Three-index inequalities that P, Q and G leave violated

Example 1: the radical cation of ethynamine with its C2–N bond stretched to 2.45 Å, in the valence orbitals of 6-31G

C₂H₃N⁺, the radical cation of ethynamine (SMILES C#CN, with its heavy atoms numbered from the left), with its C2–N bond stretched from 1.28 to 2.45 Å. Its nuclei are fixed at these points, in Å:
C1 0 0 1.841
C2 0 0 0.61
N 0 0 −1.84
H4 0 0 2.902
H5 0 0.878 −2.363
H6 0 −0.878 −2.363
We keep 15 electrons in 15 localized ROHF/6-31G valence orbitals of the doublet, freeze 6 core electrons and leave out everything beyond the span of the intrinsic atomic orbitals (built on a minimal ANO-RCC basis). Filled in Hartree–Fock: 1 = σ(C1–C2), 2 = πy(C1–C2), 3 = σ(C1–H4), 4 = σ(C2–N), 5 = px(N), 6 = σ(N–H5), 7 = σ(N–H6). Half filled: 8 = πx(C1–C2). Empty: 9 = πy*(C1–C2), 10 = πx*(C1–C2), 11 = σ*(C1–C2), 12 = σ*(C1–H4), 13 = σ*(C2–N), 14 = σ*(N–H5), 15 = σ*(N–H6).

H is the Hamiltonian in these orbitals, defined by its integrals rounded to doubles, and E₀ is its lowest doublet energy, in this finite basis and not the continuum. Energies are in millihartree, measured from the Hartree–Fock energy, rounded to −131.21107 hartree. Hartree–Fock means the solution that our iterations reach, which need not be the lowest. Bounds are proved, rounding errors included, and other numbers are only computed. The bounds are rounded outwards, and the windows between them come from the printed numbers. A solve can stop short of its optimum, usually by under 0.1 millihartree, so two solves of the same program can differ slightly.

A lower bound L comes from a semidefinite program that writes H − L as a sum of squares, plus terms that vanish at this electron number and spin. The P, Q and G conditions supply the squares O†O in which O is a sum of terms a_p a_q (P), of terms a†_p a†_q (Q), or of terms a†_p a_q and a constant (G). The T2′ condition supplies (C + u)†(C + u) + (C + v)(C + v)†, whose three-body parts cancel. Here C is a sum of cubic terms a†_p a_q a_r, and u and v are sums of single annihilators. The T1 condition supplies C†C + CC† with C a sum of terms a_p a_q a_r. We take the state with S_z = S, and call cubic terms doublet or quartet as they change S_z by ½ or 3/2. The quartet part of T2′ has no u or v, so it is plain T2. The dual program minimizes the energy over one- and two-electron density matrices that give the vanishing terms a zero mean and no allowed square a negative one. No real state need have these relaxed density matrices. A square's mean is a quadratic form in its coefficients, so each condition says that this form's matrix has no negative eigenvalue. To write it, we normal-order the terms with respect to Hartree–Fock, and count distinct products of spin-orbital operators as orthonormal.

An upper bound comes from a trial state, for which we try two or more choices of orbitals and starting point, suggested by a rough solve with the whole T2′ doublet, and keep the most promising. Apart from the bound, we compute the state's second-order perturbation correction, from a random sample of its terms if there are too many to sum.

A selected-CI trial state of about 2 million determinants in natural orbitals gives E₀ ≤ −292.8, and second-order perturbation theory would lower its energy by less than 0.01. P, Q and G give E₀ ≥ −394.1, so the window between the bounds is 101.3 wide.

We show by hand that no state has the relaxed density matrices of P, Q and G. Any C that is cubic in creators and annihilators has {C†, C} = C†C + CC† ≥ 0, and this anticommutator is at most a two-electron operator. To find short C that violate it, we take the terms that weigh most in the lowest eigenvectors of the T1 and T2 matrices, up to 900 for each spin and symmetry, and run a beam search over sums of up to four of them. Here are a few, picked for both violation and variety, with their coefficients rounded to integers. Spin orbitals are written as an orbital's number and a spin, n is a†a, and means are in thousandths. Everything is real, so ⟨{B†, A}⟩ = ⟨{A†, B}⟩.

Inequality 1 is of type T2, on 2 = πy(C1–C2), 5 = px(N) and 9 = πy*(C1–C2).
Let C = a†5↓ a9↑ a2↑.
{C†, C} = n5↓ + n2↑ n9↑ − n2↑ n5↓ − n5↓ n9↑
operator | trial state | relaxed
n5↓ | 61.5 | 262.0
n2↑ n9↑ | 6.5 | 1.3
n2↑ n5↓ | 58.4 | 256.7
n5↓ n9↑ | 3.5 | 33.2
At the relaxed density matrices:
⟨{C†, C}⟩ = 262.0 + 1.3 − 256.7 − 33.2 = −26.6
That is negative, where the trial state gives 6.1. Imposing T2′ on this triple of orbitals, with every choice of spins and any u and v, raises the lower bound by 0.13.

Inequality 2 is of type T1, on 2 = πy(C1–C2) and 9 = πy*(C1–C2).
Let C = a9↑ a2↑ a2↓.
{C†, C} = 1 − n2↑ − n9↑ − n2↓ + n2↑ n9↑ + n2↑ n2↓ + n2↓ n9↑
operator | trial state | relaxed
n2↑ | 948.3 | 853.9
n9↑ | 47.3 | 58.7
n2↓ | 946.5 | 807.1
n2↑ n9↑ | 6.5 | 1.3
n2↑ n2↓ | 920.8 | 687.3
n2↓ n9↑ | 19.8 | 5.8
At the relaxed density matrices:
⟨{C†, C}⟩ = 1000 − 853.9 − 58.7 − 807.1 + 1.3 + 687.3 + 5.8 = −25.3
That is negative, where the trial state gives 5.0. Imposing T1 on this triple of orbitals, with every choice of spins, raises the lower bound by 0.72.

Inequality 3 is of type T2, on 2 = πy(C1–C2), 9 = πy*(C1–C2) and 10 = πx*(C1–C2).
Let A = a†10↑ a9↑ a2↑ and B = a†10↓ a2↓ a9↑.
{A†, A} = n10↑ + n2↑ n9↑ − n2↑ n10↑ − n9↑ n10↑
{B†, B} = n10↓ + n2↓ n9↑ − n9↑ n10↓ − n2↓ n10↓
{A†, B} = −a†2↑ a†10↓ a2↓ a10↑
operator | trial state | relaxed
n10↑ | 50.5 | 60.4
n2↑ n9↑ | 6.5 | 1.3
n2↑ n10↑ | 42.9 | 50.5
n9↑ n10↑ | 5.3 | 27.0
a†2↑ a†10↓ a2↓ a10↑ | −2.6 | −7.0
n10↓ | 56.3 | 56.6
n2↓ n9↑ | 19.8 | 5.8
n9↑ n10↓ | 11.9 | 26.9
n2↓ n10↓ | 48.5 | 47.4
At the relaxed density matrices:
⟨{A†, A}⟩ = 60.4 + 1.3 − 50.5 − 27.0 = −15.8
⟨{B†, B}⟩ = 56.6 + 5.8 − 26.9 − 47.4 = −11.9
⟨{A†, B}⟩ = 7.0
Take C = A − B. Then ⟨{C†, C}⟩ = −15.8 − 11.9 − 2·7.0 = −41.7.
That is negative, where the trial state gives 19.3. Imposing T2′ on these triples of orbitals, with every choice of spins and any u and v, raises the lower bound by 0.94.

Inequality 4 is of type T1, on 2 = πy(C1–C2), 5 = px(N), 8 = πx(C1–C2), 9 = πy*(C1–C2) and 10 = πx*(C1–C2).
Let A = a8↓ a5↓ a2↓, B = a9↓ a8↓ a5↓ and D = a10↓ a9↓ a5↓.
{A†, A} = 1 − n2↓ − n5↓ − n8↓ + n2↓ n5↓ + n2↓ n8↓ + n5↓ n8↓
{B†, B} = 1 − n5↓ − n8↓ − n9↓ + n5↓ n8↓ + n5↓ n9↓ + n8↓ n9↓
{D†, D} = 1 − n5↓ − n9↓ − n10↓ + n5↓ n9↓ + n5↓ n10↓ + n9↓ n10↓
{A†, B} = −a†2↓ a9↓ + n5↓ a†2↓ a9↓ + n8↓ a†2↓ a9↓
{A†, D} = −a†2↓ a†8↓ a10↓ a9↓
{B†, D} = a†8↓ a10↓ − n5↓ a†8↓ a10↓ − n9↓ a†8↓ a10↓
operator | trial state | relaxed
n2↓ | 946.49 | 807.13
n5↓ | 61.46 | 262.01
n8↓ | 924.58 | 765.73
n2↓ n5↓ | 58.31 | 146.96
n2↓ n8↓ | 877.61 | 576.73
n5↓ n8↓ | 41.43 | 99.66
a†2↓ a9↓ | −74.96 | −24.53
n5↓ a†2↓ a9↓ | −1.20 | 15.90
n8↓ a†2↓ a9↓ | −70.89 | −19.94
a†2↓ a†8↓ a10↓ a9↓ | −33.07 | −32.85
n9↓ | 52.02 | 56.44
n5↓ n9↓ | 2.67 | 11.17
n8↓ n9↓ | 43.38 | 46.43
a†8↓ a10↓ | −95.97 | −40.94
n5↓ a†8↓ a10↓ | −0.90 | 13.39
n9↓ a†8↓ a10↓ | −4.03 | −3.69
n10↓ | 56.28 | 56.60
n5↓ n10↓ | 1.97 | 13.35
n9↓ n10↓ | 5.60 | 19.98
At the relaxed density matrices:
⟨{A†, A}⟩ = 1000 − 807.13 − 262.01 − 765.73 + 146.96 + 576.73 + 99.66 = −11.52
⟨{B†, B}⟩ = 1000 − 262.01 − 765.73 − 56.44 + 99.66 + 11.17 + 46.43 = 73.08
⟨{D†, D}⟩ = 1000 − 262.01 − 56.44 − 56.60 + 11.17 + 13.35 + 19.98 = 669.45
⟨{A†, B}⟩ = 24.53 + 15.90 − 19.94 = 20.49
⟨{A†, D}⟩ = 32.85
⟨{B†, D}⟩ = −40.94 − 13.39 + 3.69 = −50.64
Take C = 8A − 2B − D. Then ⟨{C†, C}⟩ = −64·11.52 + 4·73.08 + 669.45 − 32·20.49 − 16·32.85 − 4·50.64 = −1159.35.
That is negative, where the trial state gives 2921.52. Imposing T1 on these triples of orbitals, with every choice of spins, raises the lower bound by 0.06.

Inequality 5 is of type T1, on 4 = σ(C2–N), 5 = px(N), 8 = πx(C1–C2) and 10 = πx*(C1–C2).
Let A = a10↑ a8↑ a8↓, B = a10↑ a4↑ a4↓ and D = a10↑ a8↑ a5↓.
{A†, A} = 1 − n8↑ − n10↑ − n8↓ + n8↑ n10↑ + n8↑ n8↓ + n8↓ n10↑
{B†, B} = 1 − n4↑ − n10↑ − n4↓ + n4↑ n10↑ + n4↑ n4↓ + n4↓ n10↑
{D†, D} = 1 − n8↑ − n10↑ − n5↓ + n8↑ n10↑ + n5↓ n8↑ + n5↓ n10↑
{A†, B} = a†8↑ a†8↓ a4↓ a4↑
{A†, D} = −a†8↓ a5↓ + n8↑ a†8↓ a5↓ + n10↑ a†8↓ a5↓
{B†, D} = a†4↑ a†4↓ a5↓ a8↑
operator | trial state | relaxed
n8↑ | 944.77 | 846.18
n10↑ | 50.48 | 60.43
n8↓ | 924.58 | 765.73
n8↑ n10↑ | 6.74 | 1.45
n8↑ n8↓ | 894.74 | 639.69
n8↓ n10↑ | 23.47 | 8.99
a†8↑ a†8↓ a4↓ a4↑ | 3.44 | 15.22
a†8↓ a5↓ | 116.12 | 139.63
n8↑ a†8↓ a5↓ | 113.57 | 122.51
n10↑ a†8↓ a5↓ | 1.61 | −3.72
n4↑ | 675.24 | 808.52
n4↓ | 810.77 | 771.42
n4↑ n10↑ | 34.46 | 28.36
n4↑ n4↓ | 496.66 | 624.29
n4↓ n10↑ | 36.99 | 17.81
a†4↑ a†4↓ a5↓ a8↑ | 1.55 | −1.85
n5↓ | 61.46 | 262.01
n5↓ n8↑ | 57.73 | 246.09
n5↓ n10↑ | 3.49 | 35.00
At the relaxed density matrices:
⟨{A†, A}⟩ = 1000 − 846.18 − 60.43 − 765.73 + 1.45 + 639.69 + 8.99 = −22.21
⟨{B†, B}⟩ = 1000 − 808.52 − 60.43 − 771.42 + 28.36 + 624.29 + 17.81 = 30.09
⟨{D†, D}⟩ = 1000 − 846.18 − 60.43 − 262.01 + 1.45 + 246.09 + 35.00 = 113.92
⟨{A†, B}⟩ = 15.22
⟨{A†, D}⟩ = −139.63 + 122.51 − 3.72 = −20.84
⟨{B†, D}⟩ = −1.85
Take C = 4A − B + D. Then ⟨{C†, C}⟩ = −16·22.21 + 30.09 + 113.92 − 8·15.22 − 8·20.84 + 2·1.85 = −496.13.
That is negative, where the trial state gives 86.65. Imposing T1 on these triples of orbitals, with every choice of spins, raises the lower bound by 1.05.

Inequality 6 is of type T2, on 2 = πy(C1–C2), 5 = px(N), 8 = πx(C1–C2), 9 = πy*(C1–C2) and 10 = πx*(C1–C2).
Let A = a†5↓ a10↑ a2↑, B = a†5↓ a9↑ a8↑ and D = a†5↓ a9↑ a5↑.
{A†, A} = n5↓ + n2↑ n10↑ − n2↑ n5↓ − n5↓ n10↑
{B†, B} = n5↓ + n8↑ n9↑ − n5↓ n8↑ − n5↓ n9↑
{D†, D} = n5↓ + n5↑ n9↑ − n5↑ n5↓ − n5↓ n9↑
{A†, B} = a†2↑ a†10↑ a9↑ a8↑
{A†, D} = a†2↑ a†10↑ a9↑ a5↑
{B†, D} = n9↑ a†8↑ a5↑ − n5↓ a†8↑ a5↑
operator | trial state | relaxed
n5↓ | 61.46 | 262.01
n2↑ n10↑ | 42.92 | 50.49
n2↑ n5↓ | 58.43 | 256.74
n5↓ n10↑ | 3.49 | 35.00
a†2↑ a†10↑ a9↑ a8↑ | −33.36 | −49.26
a†2↑ a†10↑ a9↑ a5↑ | −0.69 | −3.13
n8↑ n9↑ | 39.63 | 48.47
n5↓ n8↑ | 57.73 | 246.09
n5↓ n9↑ | 3.51 | 33.21
n9↑ a†8↑ a5↑ | 0.18 | 2.64
n5↓ a†8↑ a5↑ | 5.20 | 25.34
n5↑ n9↑ | 44.49 | 42.61
n5↑ n5↓ | 18.44 | 98.38
At the relaxed density matrices:
⟨{A†, A}⟩ = 262.01 + 50.49 − 256.74 − 35.00 = 20.76
⟨{B†, B}⟩ = 262.01 + 48.47 − 246.09 − 33.21 = 31.18
⟨{D†, D}⟩ = 262.01 + 42.61 − 98.38 − 33.21 = 173.03
⟨{A†, B}⟩ = −49.26
⟨{A†, D}⟩ = −3.13
⟨{B†, D}⟩ = 2.64 − 25.34 = −22.70
Take C = 5A + 5B + D. Then ⟨{C†, C}⟩ = 25·20.76 + 25·31.18 + 173.03 − 50·49.26 − 10·3.13 − 10·22.70 = −1249.77.
That is negative, where the trial state gives 416.65. Imposing T2′ on these triples of orbitals, with every choice of spins and any u and v, raises the lower bound by 0.41.

Now we try longer operators. For each condition below we find the lowest eigenvector of its whole matrix at the relaxed density matrices of P, Q and G. We rank its cubic terms by their squared coefficient times their diagonal element's height above that eigenvalue. We take the highest, with every choice of spins on the same orbitals, and impose the condition on those alone, with any u and v for T2′. The eigenvalues are those of that smaller matrix, in thousandths. A negative eigenvalue is a violation, and any above −0.05 is shown as 0.

T2′ doublet:
cubic terms | lowest eigenvalue | fifth | E₀ ≥ | gain
40 | −14.9 | 0 | −394.0 | 0.1
104 | −39.3 | 0 | −392.8 | 1.3
354 | −75.5 | −25.3 | −389.0 | 5.1
1000 | −92.2 | −36.7 | −369.6 | 24.5
2866 | −97.8 | −53.5 | −335.0 | 59.1
9900 (all) | −98.4 | −74.6 | −314.0 | 80.1

Example 2: the radical BrHN (SMILES [NH]Br), in 3-21G

The definitions and methods carry over from above, with every symbol now referring to this example.

The radical BrHN (SMILES [NH]Br). Its nuclei are fixed at these points, in Å:
N 0.14 1.41 0
Br −0.006 −0.335 0
H −0.787 1.841 0
We keep 13 electrons in 18 localized ROHF/3-21G orbitals of the doublet, and freeze 30 core electrons. Filled in Hartree–Fock: 1 = sp(N), 2 = σ(N–Br), 3 = σ(N–H), 4 = s(Br), 5 = pz(Br), 6 = p(Br). Half filled: 7 = pz(N). Empty: 8 = σ*(N–Br), 9 = σ*(N–H). Outer (empty, and beyond the valence shells): 10–13 = s, px, py, pz on N; 14–17 = s, px, py, pz on Br; 18 = s on H.

Energies are in millihartree, measured from the Hartree–Fock energy, rounded to −2614.68202 hartree.

A selected-CI trial state of about 500,000 determinants in localized orbitals gives E₀ ≤ −142.4, and second-order perturbation theory would lower its energy by 0.10. P, Q and G give E₀ ≥ −178.5, so the window between the bounds is 36.1 wide.

Inequality 1 is of type T1, on 5 = pz(Br), 7 = pz(N) and 17 = outer pz(Br).
Let C = a17↓ a7↓ a5↓.
{C†, C} = 1 − n5↓ − n7↓ − n17↓ + n5↓ n7↓ + n5↓ n17↓ + n7↓ n17↓
operator | trial state | relaxed
n5↓ | 971.9 | 961.1
n7↓ | 27.6 | 53.8
n17↓ | 2.9 | 4.3
n5↓ n7↓ | 3.7 | 16.0
n5↓ n17↓ | 0.4 | 0.2
n7↓ n17↓ | 0.0 | 0.9
At the relaxed density matrices:
⟨{C†, C}⟩ = 1000 − 961.1 − 53.8 − 4.3 + 16.0 + 0.2 + 0.9 = −2.1
That is negative, where the trial state gives 1.7. Imposing T1 on this triple of orbitals, with every choice of spins, raises the lower bound by 0.03.

Inequality 2 is of type T2, on 1 = sp(N), 6 = p(Br), 7 = pz(N) and 15 = outer px(Br).
Let A = a†7↓ a15↑ a6↑ and B = a†7↓ a15↑ a1↑.
{A†, A} = n7↓ + n6↑ n15↑ − n6↑ n7↓ − n7↓ n15↑
{B†, B} = n7↓ + n1↑ n15↑ − n1↑ n7↓ − n7↓ n15↑
{A†, B} = n15↑ a†6↑ a1↑ − n7↓ a†6↑ a1↑
operator | trial state | relaxed
n7↓ | 27.60 | 53.75
n6↑ n15↑ | 0.43 | 0.22
n6↑ n7↓ | 27.34 | 52.03
n7↓ n15↑ | 0.22 | 3.32
n15↑ a†6↑ a1↑ | 0.19 | 0.18
n7↓ a†6↑ a1↑ | 0.13 | 1.43
n1↑ n15↑ | 3.42 | 2.61
n1↑ n7↓ | 25.95 | 40.81
At the relaxed density matrices:
⟨{A†, A}⟩ = 53.75 + 0.22 − 52.03 − 3.32 = −1.38
⟨{B†, B}⟩ = 53.75 + 2.61 − 40.81 − 3.32 = 12.23
⟨{A†, B}⟩ = 0.18 − 1.43 = −1.25
Take C = 6A + B. Then ⟨{C†, C}⟩ = −36·1.38 + 12.23 − 12·1.25 = −52.45.
That is negative, where the trial state gives 22.49. Imposing T2′ on these triples of orbitals, with every choice of spins and any u and v, raises the lower bound by less than 0.01.

Inequality 3 is of type T1, on 5 = pz(Br), 7 = pz(N) and 13 = outer pz(N).
Let A = a13↑ a7↑ a7↓ and B = a13↑ a5↑ a7↓.
{A†, A} = 1 − n7↑ − n13↑ − n7↓ + n7↑ n13↑ + n7↑ n7↓ + n7↓ n13↑
{B†, B} = 1 − n5↑ − n13↑ − n7↓ + n5↑ n13↑ + n5↑ n7↓ + n7↓ n13↑
{A†, B} = −a†7↑ a5↑ + n13↑ a†7↑ a5↑ + n7↓ a†7↑ a5↑
operator | trial state | relaxed
n7↑ | 990.58 | 984.19
n13↑ | 6.01 | 7.43
n7↓ | 27.60 | 53.75
n7↑ n13↑ | 0.62 | 0.31
n7↑ n7↓ | 23.78 | 43.25
n7↓ n13↑ | 0.71 | 2.50
a†7↑ a5↑ | 0.02 | 1.43
n13↑ a†7↑ a5↑ | −0.69 | −0.62
n7↓ a†7↑ a5↑ | −0.17 | −0.98
n5↑ | 995.71 | 992.52
n5↑ n13↑ | 5.69 | 4.88
n5↑ n7↓ | 27.05 | 50.03
At the relaxed density matrices:
⟨{A†, A}⟩ = 1000 − 984.19 − 7.43 − 53.75 + 0.31 + 43.25 + 2.50 = 0.69
⟨{B†, B}⟩ = 1000 − 992.52 − 7.43 − 53.75 + 4.88 + 50.03 + 2.50 = 3.71
⟨{A†, B}⟩ = −1.43 − 0.62 − 0.98 = −3.03
Take C = 2A + B. Then ⟨{C†, C}⟩ = 4·0.69 + 3.71 − 4·3.03 = −5.65.
That is negative, where the trial state gives 4.29. Imposing T1 on these triples of orbitals, with every choice of spins, raises the lower bound by 0.02.

Inequality 4 is of type T2, on 1 = sp(N), 3 = σ(N–H), 5 = pz(Br) and 9 = σ*(N–H).
Let A = a†5↓ a9↓ a3↓ and B = a†5↓ a9↓ a1↓.
{A†, A} = n5↓ − n3↓ n5↓ + n3↓ n9↓ − n5↓ n9↓
{B†, B} = n5↓ − n1↓ n5↓ + n1↓ n9↓ − n5↓ n9↓
{A†, B} = −n5↓ a†3↓ a1↓ + n9↓ a†3↓ a1↓
operator | trial state | relaxed
n5↓ | 971.91 | 961.11
n3↓ n5↓ | 957.71 | 948.88
n3↓ n9↓ | 1.96 | 2.20
n5↓ n9↓ | 12.23 | 14.38
n5↓ a†3↓ a1↓ | 1.98 | 7.21
n9↓ a†3↓ a1↓ | 2.45 | 2.90
n1↓ n5↓ | 962.64 | 939.74
n1↓ n9↓ | 11.26 | 11.43
At the relaxed density matrices:
⟨{A†, A}⟩ = 961.11 − 948.88 + 2.20 − 14.38 = 0.05
⟨{B†, B}⟩ = 961.11 − 939.74 + 11.43 − 14.38 = 18.42
⟨{A†, B}⟩ = −7.21 + 2.90 = −4.31
Take C = 4A + B. Then ⟨{C†, C}⟩ = 16·0.05 + 18.42 − 8·4.31 = −15.26.
That is negative, where the trial state gives 74.94. Imposing T2′ on these triples of orbitals, with every choice of spins and any u and v, raises the lower bound by less than 0.01.

Inequality 5 is of type T2, on 1 = sp(N), 2 = σ(N–Br), 3 = σ(N–H), 5 = pz(Br) and 17 = outer pz(Br).
Let A = a†1↓ a17↑ a5↑, B = a†3↓ a17↑ a5↑ and D = a†2↓ a17↑ a5↑.
{A†, A} = n1↓ + n5↑ n17↑ − n1↓ n5↑ − n1↓ n17↑
{B†, B} = n3↓ + n5↑ n17↑ − n3↓ n5↑ − n3↓ n17↑
{D†, D} = n2↓ + n5↑ n17↑ − n2↓ n5↑ − n2↓ n17↑
{A†, B} = a†3↓ a1↓ − n5↑ a†3↓ a1↓ − n17↑ a†3↓ a1↓
{A†, D} = a†2↓ a1↓ − n5↑ a†2↓ a1↓ − n17↑ a†2↓ a1↓
{B†, D} = a†2↓ a3↓ − n5↑ a†2↓ a3↓ − n17↑ a†2↓ a3↓
operator | trial state | relaxed
n1↓ | 989.61 | 971.01
n5↑ n17↑ | 0.81 | 0.52
n1↓ n5↑ | 985.56 | 968.91
n1↓ n17↑ | 3.51 | 2.75
a†3↓ a1↓ | 2.03 | 7.68
n5↑ a†3↓ a1↓ | 2.06 | 6.81
n17↑ a†3↓ a1↓ | −0.01 | −0.63
a†2↓ a1↓ | 4.75 | 10.56
n5↑ a†2↓ a1↓ | 4.58 | 9.84
n17↑ a†2↓ a1↓ | 0.13 | −0.18
n3↓ | 985.07 | 981.19
n3↓ n5↑ | 980.93 | 976.17
n3↓ n17↑ | 3.53 | 3.19
a†2↓ a3↓ | 1.88 | −0.33
n5↑ a†2↓ a3↓ | 1.83 | 0.19
n17↑ a†2↓ a3↓ | 0.06 | 0.17
n2↓ | 977.43 | 973.42
n2↓ n5↑ | 973.71 | 968.17
n2↓ n17↑ | 3.14 | 3.54
At the relaxed density matrices:
⟨{A†, A}⟩ = 971.01 + 0.52 − 968.91 − 2.75 = −0.13
⟨{B†, B}⟩ = 981.19 + 0.52 − 976.17 − 3.19 = 2.35
⟨{D†, D}⟩ = 973.42 + 0.52 − 968.17 − 3.54 = 2.23
⟨{A†, B}⟩ = 7.68 − 6.81 + 0.63 = 1.50
⟨{A†, D}⟩ = 10.56 − 9.84 + 0.18 = 0.90
⟨{B†, D}⟩ = −0.33 − 0.19 − 0.17 = −0.69
Take C = 2A − B − D. Then ⟨{C†, C}⟩ = −4·0.13 + 2.35 + 2.23 − 4·1.50 − 4·0.90 − 2·0.69 = −6.92.
That is negative, where the trial state gives 8.11. Imposing T2′ on these triples of orbitals, with every choice of spins and any u and v, raises the lower bound by less than 0.01.

Inequality 6 is of type T2, on 2 = σ(N–Br), 3 = σ(N–H), 5 = pz(Br), 6 = p(Br), 7 = pz(N) and 9 = σ*(N–H).
Let A = a†3↓ a7↓ a5↓, B = a†2↓ a7↓ a5↓, D = a†6↓ a7↓ a5↓ and F = a†9↑ a7↑ a5↓.
{A†, A} = n3↓ − n3↓ n5↓ − n3↓ n7↓ + n5↓ n7↓
{B†, B} = n2↓ − n2↓ n5↓ − n2↓ n7↓ + n5↓ n7↓
{D†, D} = n6↓ − n5↓ n6↓ + n5↓ n7↓ − n6↓ n7↓
{F†, F} = n9↑ − n7↑ n9↑ + n5↓ n7↑ − n5↓ n9↑
{A†, B} = a†2↓ a3↓ − n5↓ a†2↓ a3↓ − n7↓ a†2↓ a3↓
{A†, D} = a†6↓ a3↓ − n5↓ a†6↓ a3↓ − n7↓ a†6↓ a3↓
{A†, F} = a†9↑ a†7↓ a3↓ a7↑
{B†, D} = a†6↓ a2↓ − n5↓ a†6↓ a2↓ − n7↓ a†6↓ a2↓
{B†, F} = a†9↑ a†7↓ a2↓ a7↑
{D†, F} = a†9↑ a†7↓ a6↓ a7↑
operator | trial state | relaxed
n3↓ | 985.07 | 981.19
n3↓ n5↓ | 957.71 | 948.88
n3↓ n7↓ | 25.79 | 45.68
n5↓ n7↓ | 3.69 | 16.01
a†2↓ a3↓ | 1.88 | −0.33
n5↓ a†2↓ a3↓ | 1.50 | −1.13
n7↓ a†2↓ a3↓ | 0.18 | −1.82
a†6↓ a3↓ | −1.06 | −5.16
n5↓ a†6↓ a3↓ | −1.03 | −4.68
n7↓ a†6↓ a3↓ | −0.07 | −3.37
a†9↑ a†7↓ a3↓ a7↑ | −31.71 | −44.31
n2↓ | 977.43 | 973.42
n2↓ n5↓ | 953.23 | 941.48
n2↓ n7↓ | 22.52 | 44.08
a†6↓ a2↓ | −0.35 | −3.02
n5↓ a†6↓ a2↓ | −0.30 | −2.96
n7↓ a†6↓ a2↓ | −0.02 | −1.28
a†9↑ a†7↓ a2↓ a7↑ | −0.40 | −2.88
n6↓ | 995.31 | 985.83
n5↓ n6↓ | 967.64 | 947.90
n6↓ n7↓ | 27.38 | 48.55
a†9↑ a†7↓ a6↓ a7↑ | −1.69 | −2.58
n9↑ | 13.65 | 18.52
n7↑ n9↑ | 11.75 | 13.01
n5↓ n7↑ | 963.54 | 951.28
n5↓ n9↑ | 12.80 | 10.73
At the relaxed density matrices:
⟨{A†, A}⟩ = 981.19 − 948.88 − 45.68 + 16.01 = 2.64
⟨{B†, B}⟩ = 973.42 − 941.48 − 44.08 + 16.01 = 3.87
⟨{D†, D}⟩ = 985.83 − 947.90 + 16.01 − 48.55 = 5.39
⟨{F†, F}⟩ = 18.52 − 13.01 + 951.28 − 10.73 = 946.06
⟨{A†, B}⟩ = −0.33 + 1.13 + 1.82 = 2.62
⟨{A†, D}⟩ = −5.16 + 4.68 + 3.37 = 2.89
⟨{A†, F}⟩ = −44.31
⟨{B†, D}⟩ = −3.02 + 2.96 + 1.28 = 1.22
⟨{B†, F}⟩ = −2.88
⟨{D†, F}⟩ = −2.58
Take C = 20A − 8B − 7D + F. Then ⟨{C†, C}⟩ = 400·2.64 + 64·3.87 + 49·5.39 + 946.06 − 320·2.62 − 280·2.89 − 40·44.31 + 112·1.22 + 16·2.88 + 14·2.58 = −687.31.
That is negative, where the trial state gives 2278.44. Imposing T2′ on these triples of orbitals, with every choice of spins and any u and v, raises the lower bound by less than 0.01.

Now we try longer operators.

T1 doublet:
cubic terms | lowest eigenvalue | fifth | E₀ ≥ | gain
26 | 0 | 0 | −178.5 | 0.0
86 | −3.2 | −0.9 | −178.3 | 0.2
346 | −5.6 | −2.9 | −177.8 | 0.7
982 | −6.3 | −4.5 | −175.8 | 2.7
5508 (all) | −6.6 | −5.8 | −166.6 | 11.9

T1 quartet:
cubic terms | lowest eigenvalue | fifth | E₀ ≥ | gain
20 | −0.7 | 0 | −178.5 | 0.0
60 | −3.0 | −0.2 | −178.4 | 0.1
200 | −3.8 | −1.1 | −178.2 | 0.3
1632 (all) | −3.9 | −2.6 | −176.6 | 1.9

T2′ doublet:
cubic terms | lowest eigenvalue | fifth | E₀ ≥ | gain
42 | −0.2 | 0 | −178.5 | 0.0
140 | −6.8 | 0 | −177.7 | 0.8
402 | −12.6 | −3.2 | −174.8 | 3.7
1118 | −17.2 | −7.8 | −168.5 | 10.0
3340 | −19.5 | −11.7 | −158.1 | 20.4
17172 (all) | −20.2 | −16.4 | −143.4 | 35.1